An electron in a spherical cavity with a metal wall: local-energy bounds

In effective atomic units, H = −½∇² − 4/(64 − r²) acts in the 3D continuum region r < 8, with ψ = 0 at r = 8. The potential is the attraction to the electron's image in the grounded wall. Bound E, the lowest level with ℓ = 3, from both sides. Levels are counted within that sector.

Bounds are rounded outwards (lower ones down, upper ones up). Gaps come from the printed numbers.

Put r = 8x and write the radial function as r³ f(x). On 0 < x < 1,
  Hf = [−(x − x³)f″ − (8 − 8x²)f′ − 8x f]/(128x − 128x³).
The boundary condition is f(1) = 0. If f > 0 inside, E lies between the extremes of the local energy e = Hf/f (Barta). For e to stay finite, f needs f′(0) = 0 and f″(1) = −4f′(1).

For f = a₀ + a₁x + a₂x² + a₃x³ that means a₁ = 0, a₀ + a₁ + a₂ + a₃ = 0 and 2a₁ + 5a₂ + 9a₃ = 0, so f = 4 − 9x² + 5x³ = (1 − x)(4 + 4x − 5x²). Then e = (65 + 55x)/(256 + 512x − 64x² − 320x³), which is least near x = 0.44 and greatest at x = 1, so 0.201 ≤ E ≤ 0.3125.

Degree 5 allows:
  f = (1 − x)(3 + 3x − 3x² − 3x³ + 2x⁴) = 3 − 6x² + 5x⁴ − 2x⁵,
  f′ = −12x + 20x³ − 10x⁴,
  f″ = −12 + 60x² − 40x³,
  (128x − 128x³)·Hf = 84x − 280x³ + 120x⁴ + 180x⁵ − 104x⁶,
  e = (21 + 42x − 7x² − 26x³)/(96 + 192x − 192x³ − 32x⁴ + 64x⁵).
Expand both polynomials in x^j(1 − x)^(5 − j):
j | numerator | denominator | ratio
0 | 21 | 96 | 0.2188
1 | 147 | 672 | 0.2188
2 | 371 | 1728 | 0.2147
3 | 415 | 1920 | 0.2161
4 | 200 | 832 | 0.2404
5 | 30 | 128 | 0.2344
The denominators are positive, so f has no other zero and e is a weighted mean of the ratios. Rows 2 and 4, rounded outwards, prove 0.2146 ≤ E ≤ 0.2404. Subdivision sharpens that to 0.2175 ≤ E ≤ 0.2353, with e least near x = 0.26.

Degree 9 does better:
  f = (1 − x)(303 + 303x − 323x² − 323x³ + 149x⁴ + 161x⁵ − 59x⁶ − 33x⁷ + 14x⁸) = 303 − 626x² + 472x⁴ + 12x⁵ − 220x⁶ + 26x⁷ + 47x⁸ − 14x⁹,
  f′ = −1252x + 1888x³ + 60x⁴ − 1320x⁵ + 182x⁶ + 376x⁷ − 126x⁸,
  f″ = −1252 + 5664x² + 240x³ − 6600x⁴ + 1092x⁵ + 2632x⁶ − 1008x⁷,
  (128x − 128x³)·Hf = 8844x − 27028x³ − 720x⁴ + 34152x⁵ − 1924x⁶ − 21040x⁷ + 4356x⁸ + 5264x⁹ − 1904x¹⁰,
  e = (2211 + 4422x − 124x² − 4850x³ − 1038x⁴ + 2293x⁵ + 364x⁶ − 476x⁷)/(9696 + 19392x − 640x² − 20672x³ − 5568x⁴ + 9920x⁵ + 3264x⁶ − 2944x⁷ − 608x⁸ + 448x⁹).
Expand both polynomials in x^j(1 − x)^(9 − j):
j | numerator | denominator | ratio
0 | 2211 | 9696 | 0.228032
1 | 24321 | 106656 | 0.228032
2 | 114848 | 503552 | 0.228076
3 | 303822 | 1332288 | 0.228045
4 | 493476 | 2164608 | 0.227975
5 | 508139 | 2228736 | 0.227994
6 | 331172 | 1451840 | 0.228105
7 | 132052 | 579200 | 0.227990
8 | 29429 | 129024 | 0.228089
9 | 2802 | 12288 | 0.228027
Rows 4 and 6, rounded outwards, prove 0.227974 ≤ E ≤ 0.228106. Subdivision sharpens that to 0.228022 ≤ E ≤ 0.228049, with e least near x = 0.47.

The next level in the sector is Δ ≈ 0.472 higher. Polynomials fitted to flatten e about a numerical solution's energy, checked exactly, give:
degree | lower | upper | gap/Δ | seconds
5 | 0.2230 | 0.2309 | 0.017 | 0.007
7 | 0.22786 | 0.22820 | 7.2e-4 | 0.01
9 | 0.2280360 | 0.2280413 | 1.1e-5 | 0.02
11 | 0.228038650 | 0.228038715 | 1.4e-7 | 0.02

At E ≈ 0.2280 the eigenfunction's series begins 1 − 2.07x² + 1.56x⁴, and f/303 begins 1 − 2.07x² + 1.56x⁴ + 0.0396x⁵. The printed f of degree 9 has ⟨r⟩ ≈ 5.755, against 5.755 for the eigenfunction (both uncertified). Its bounds are 5.7e-5 Δ apart, while its mean energy agrees with E to 1e-8 Δ.

The sector's lowest level of H + gr² is concave in g, with slope ⟨r²⟩. Local-energy bounds put it above 0.2314453 at g = 0.0001, above 0.2246271 at g = −0.0001 and below 0.2280387 at g = 0. The two chords give 34.066 ≤ ⟨r²⟩ ≤ 34.116.